Effective mass along ∇x from the ground state's density, in a body-centred cubic lattice with space group Ia3̄d

In the infinite continuum, H = −∇² + (∇²√ρ)/√ρ has ground state √ρ, where

ρ = 1 − 0.3 C₁ − 0.2 C₂
C₁ = sin 2x cos y sin z + cyclic
C₂ = cos 4x cos 2y − cos 4x cos 2z + cyclic

For small k along ∇x the lowest band is φ|k|². Bound φ = m/m*, which is also a mean-field condensate's superfluid fraction at this density. “+ cyclic” adds the two images, under x → y → z → x, of all the terms before it in its sum.

Bounds and percentage ranges are rounded outwards (lower limits down, upper ones up). Percentages come from the printed numbers.

For periodic u, the state √ρ exp(iκ(x + u)) has energy κ²J, where J = ⟨ρ|∇(x + u)|²⟩ is a mean over the cell. The best u is exact to order κ², so φ = min J. Subdividing the cell proves 0.15 ≤ ρ ≤ 2.11, so φ ≥ 0.15. By Cauchy–Schwarz, any conserved current also gives a lower bound. A uniform one gives φ ≥ 1/⟨1/ρ⟩ ≥ 0.87, and straight streamlines (Leggett) the mean of each line's harmonic mean, φ ≥ 0.90. At fixed x, ρ averages to 1, so no u(x) improves on φ ≤ 1.

Any u has a residual r = ∇·ρ∇(x + u), and correcting it would lower J by exactly ⟨r (−∇·ρ∇)⁻¹ r⟩. Replacing ρ there by its extremes puts the minimum between J − R/0.15 and J − R/2.11, where R = ⟨r (−∇²)⁻¹ r⟩. These 26 waves are needed, with −∇²f = tf:

wave | t | mean square
f₁ = cos 2x cos y sin z | 6 | 1/8
f₂ = cos x sin 2y cos z − sin x sin y sin 2z | 6 | 1/4
f₃ = sin 4x cos 2y − sin 4x cos 2z | 20 | 1/2
f₄ = sin 2x cos 4y − sin 2x cos 4z | 20 | 1/2
f₅ = sin 2x cos 2y + sin 2x cos 2z | 8 | 1/2
f₆ = cos 3x sin 2y cos z + sin 3x sin y sin 2z | 14 | 1/4
f₇ = cos 2x cos 3y sin z − cos 2x cos y sin 3z | 14 | 1/4
f₈ = sin 3x sin 3y sin 2z − cos 3x sin 2y cos 3z | 22 | 1/4
f₉ = sin 4x cos 2y cos 2z | 24 | 1/8
f₁₀ = sin 2x cos 4y cos 2z + sin 2x cos 2y cos 4z | 24 | 1/4
f₁₁ = cos 3x sin 4y cos z − sin 3x sin y sin 4z | 26 | 1/4
f₁₂ = cos 5x sin 2y cos z − sin 5x sin y sin 2z | 30 | 1/4
f₁₃ = sin 4x cos 4y + sin 4x cos 4z | 32 | 1/2
f₁₄ = cos 6x cos y sin z | 38 | 1/8
f₁₅ = sin 5x sin 3y sin 2z + cos 5x sin 2y cos 3z | 38 | 1/4
f₁₆ = sin 6x cos 2y + sin 6x cos 2z | 40 | 1/2
f₁₇ = sin 2x cos 6y + sin 2x cos 6z | 40 | 1/2
f₁₈ = cos 5x sin 4y cos z + sin 5x sin y sin 4z | 42 | 1/4
f₁₉ = cos 6x cos 3y sin z − cos 6x cos y sin 3z | 46 | 1/4
f₂₀ = sin 4x cos 4y cos 4z | 48 | 1/8
f₂₁ = sin 6x cos 4y cos 2z + sin 6x cos 2y cos 4z | 56 | 1/4
f₂₂ = sin 4x cos 6y cos 2z + sin 4x cos 2y cos 6z | 56 | 1/4
f₂₃ = sin 8x | 64 | 1/2
f₂₄ = sin 8x cos 2y cos 2z | 72 | 1/8
f₂₅ = sin 6x cos 6y + sin 6x cos 6z | 72 | 1/2
f₂₆ = sin 8x cos 4y + sin 8x cos 4z | 80 | 1/2

∇x·∇C₁ = 2 f₁ + f₂ and ∇x·∇C₂ = −4 f₃ + 2 f₄. So u = 0 has r = −0.6 f₁ − 0.3 f₂ + 0.8 f₃ − 0.4 f₄ and R = 0.6²×(1/8)/6 + 0.3²×(1/4)/6 + 0.8²×(1/2)/20 + 0.4²×(1/2)/20 ≈ 0.03125, giving 0.791 ≤ φ ≤ 0.986, which gains nothing from below. Next vary u in f₃.

−∇·(C₁∇f₃) = 5 f₁ − (7/2) f₆ + (7/2) f₇ + (9/2) f₈ + 5 f₁₁ + (11/2) f₁₂ − 13 f₁₄ + (13/2) f₁₅ − 7 f₁₈ − (15/2) f₁₉
−∇·(C₂∇f₃) = −f₅ + 12 f₉ + 6 f₁₀ − 8 f₁₃ − 5 f₁₆ − 5 f₁₇ − 24 f₂₀ + 14 f₂₁ + 14 f₂₂ + 16 f₂₃ − 36 f₂₄ − 9 f₂₅ + 10 f₂₆

With coefficient c₃, J = 1 − 0.8 c₃ + 10 c₃². Near its minimum, u = 0.04 f₃ has J ≈ 0.9840 and
r = −0.54 f₁ − 0.3 f₂ − 0.4 f₄ − 0.008 f₅ − 0.042 f₆ + 0.042 f₇ + 0.054 f₈ + 0.096 f₉ + 0.048 f₁₀ + 0.06 f₁₁ + 0.066 f₁₂ − 0.064 f₁₃ − 0.156 f₁₄ + 0.078 f₁₅ − 0.04 f₁₆ − 0.04 f₁₇ − 0.084 f₁₈ − 0.09 f₁₉ − 0.192 f₂₀ + 0.112 f₂₁ + 0.112 f₂₂ + 0.128 f₂₃ − 0.288 f₂₄ − 0.072 f₂₅ + 0.08 f₂₆.
Then R ≈ 0.0149 (its largest parts being 41% from f₁, 27% from f₄ and 25% from f₂), so 0.884 ≤ φ ≤ 0.977. The best u has the symmetry of ∇x·∇ρ, and all such waves up to a cutoff give:

symmetrized waves in u | J ≤ | φ ≥ | φ ≤ | width/(1 − φ) | time
11 with t ≤ 20 | 0.971 | 0.958 | 0.970 | 38% | 1 ms
25 with t ≤ 34 | 0.9701 | 0.9603 | 0.9694 | 29% | 0.8 ms
57 with t ≤ 56 | 0.9690 | 0.9656 | 0.9688 | 10% | 1 ms
128 with t ≤ 98 | 0.96843 | 0.96780 | 0.96838 | 1.8% | 3 ms
284 with t ≤ 168 | 0.968312 | 0.968211 | 0.968305 | 0.30% | 13 ms
400 with t ≤ 210 | 0.968297 | 0.968259 | 0.968295 | 0.11% | 9 ms

So 1.032743 ≤ m*/m ≤ 1.032782. Second order in ρ − 1 gives 1 − 0.03125, which is provably too high, by 1.4% to 1.6% of 1 − φ.

Changing the modulation gives:

ρ | second order | certified φ
1 − 0.15 C₁ − 0.1 C₂ | 0.9922 | [0.9923, 0.9924]
1 + 0.15 C₁ + 0.1 C₂ | 0.9922 | [0.9917, 0.9918]
1 − 0.2 C₂ | 0.9800 | [0.9787, 0.9788]
1 − 0.3 C₁ | 0.9888 | [0.9883, 0.9884]